Two spin-½ fermions on a ring with a barrier

Two spin-½ fermions (ħ = m = 1) move in the continuum on a ring of circumference 12, with −6 ≤ x ≤ 6, in the potential v(x) = 0.5χ[−0.25, 0.25], where χ is 1 on its interval and 0 elsewhere. They have the Rydberg-dressed repulsion w(r) = 0.5/[1 + (r/2)⁶] along the chord r = (12/π)|sin(πΔx/12)|. E is the lowest singlet without flux. What does a flux Φ of half a quantum do?

Bounds, including those on w and one-particle levels, are rounded outwards (lower ones down, upper ones up). Tabulated gaps come from the printed numbers.

The lowest one-particle levels are:
Φ | orbital | free wavenumber | energy to first order in v | certified at least
0 | 1 | 0 | 0 + 0.0208 | 0.0139
0 | 2, 3 | ±(1/6)π | 0.1371 + 0.0208 ± 0.0206 | 0.1373, 0.1753
½ | 1, 2 | ±(1/12)π | 0.0343 + 0.0208 ± 0.0208 | 0.0343, 0.0666
Dropping w gives E ≥ 2 × 0.0139 = 0.0278, and w ≥ w(12/π) ≥ 0.010 raises that to 0.0378.

A preliminary trial state gives E ≤ 0.14. Bazley's inequality w ≥ P[P(w + c)⁻¹P]⁻¹P − c holds for any projection P and shift c > 0. If P keeps the orbital products with energy under the cutoff 0.14 + c, all others stay at or above 0.14, and a finite matrix gives the bound. For the orbitals (1,1) alone, ⟨w⟩ ≈ 0.202 would become 1/13.87 − 0.02 ≈ 0.052 at c = 0.02. The cutoff 0.16 keeps (1,1) and (1,2), where 1/(w + 0.02) ≈ [[13.875, 0], [0, 6.062]]. From unrounded entries and orbital energies, H becomes [[0.0799, 0], [0, 0.2962]], which gives 0.079. The best trial state's main configurations in the first eight orbitals have these uncertified weights.
orbitals | energy | in that matrix's lowest state | in the best trial state
(1,1) | 2 × 0.0139 = 0.0278 | 1.0000 | 0.7975
(2,2) | 2 × 0.1373 = 0.2746 | left out | 0.1194
(3,3) | 2 × 0.1753 = 0.3506 | left out | 0.0516
(1,3) | 0.0139 + 0.1753 = 0.1892 | left out | 0.0311
all others | – | under 0.0005 | 0.0004

Rayleigh–Ritz gives upper bounds, and gaps are relative to w's effect, 0.109.
c | cutoff | states | lower | upper | gap | time
0.02 | 0.16 | 2 | 0.07 | 0.24 | 156% | 20 ms
0.2 | 0.34 | 5 | 0.134 | 0.160 | 24% | 20 ms
1 | 1.14 | 14 | 0.13609 | 0.13658 | 0.45% | 20 ms
3 | 3.14 | 38 | 0.136339 | 0.136413 | 0.068% | 30 ms
10 | 10.14 | 123 | 0.1363620 | 0.1363655 | 0.0032% | 40 ms
So 0.1363620 ≤ E ≤ 0.1363655. Even without w, the enclosures of the orbital energies would leave a gap of 2.1×10⁻⁶. The trial state has ⟨w⟩ ≈ 0.0570 and largest natural occupations 1.645, 0.239, 0.116, under 0.001.

The same method encloses the other states.
state | bound without w | main orbitals and weight | lower | upper | minus E
lowest triplet at Φ = 0 | 0.1512 | (1,2), 98% | 0.1961719 | 0.1961736 | [0.0598064, 0.0598116]
lowest singlet at Φ = ½ | 0.0686 | (1,1), 52% | 0.1860404 | 0.1860424 | [0.0496749, 0.0496804]
lowest triplet at Φ = ½ | 0.1009 | (1,2), 98% | 0.1478945 | 0.1478977 | [0.0115290, 0.0115357]
The flux raises the ground state by between 0.0115290 and 0.0115357. The ground state is a singlet at Φ = 0 and a triplet at Φ = ½.

Other repulsions give:
w | ground state at Φ = 0 | at Φ = ½ | shift
0.05/[1 + (r/2)⁶] | singlet [0.04670, 0.04671] | singlet [0.09229, 0.09230] | [0.04558, 0.04560]
0.125/[1 + (r/2)⁶] | singlet [0.07022, 0.07024] | triplet [0.11462, 0.11463] | [0.04438, 0.04441]
0.25/[1 + (r/2)⁶] | singlet [0.09945, 0.09946] | triplet [0.12681, 0.12682] | [0.02735, 0.02737]
0.75/[1 + (r/2)⁶] | singlet [0.16038, 0.16039] | triplet [0.16590, 0.16591] | [0.00551, 0.00553]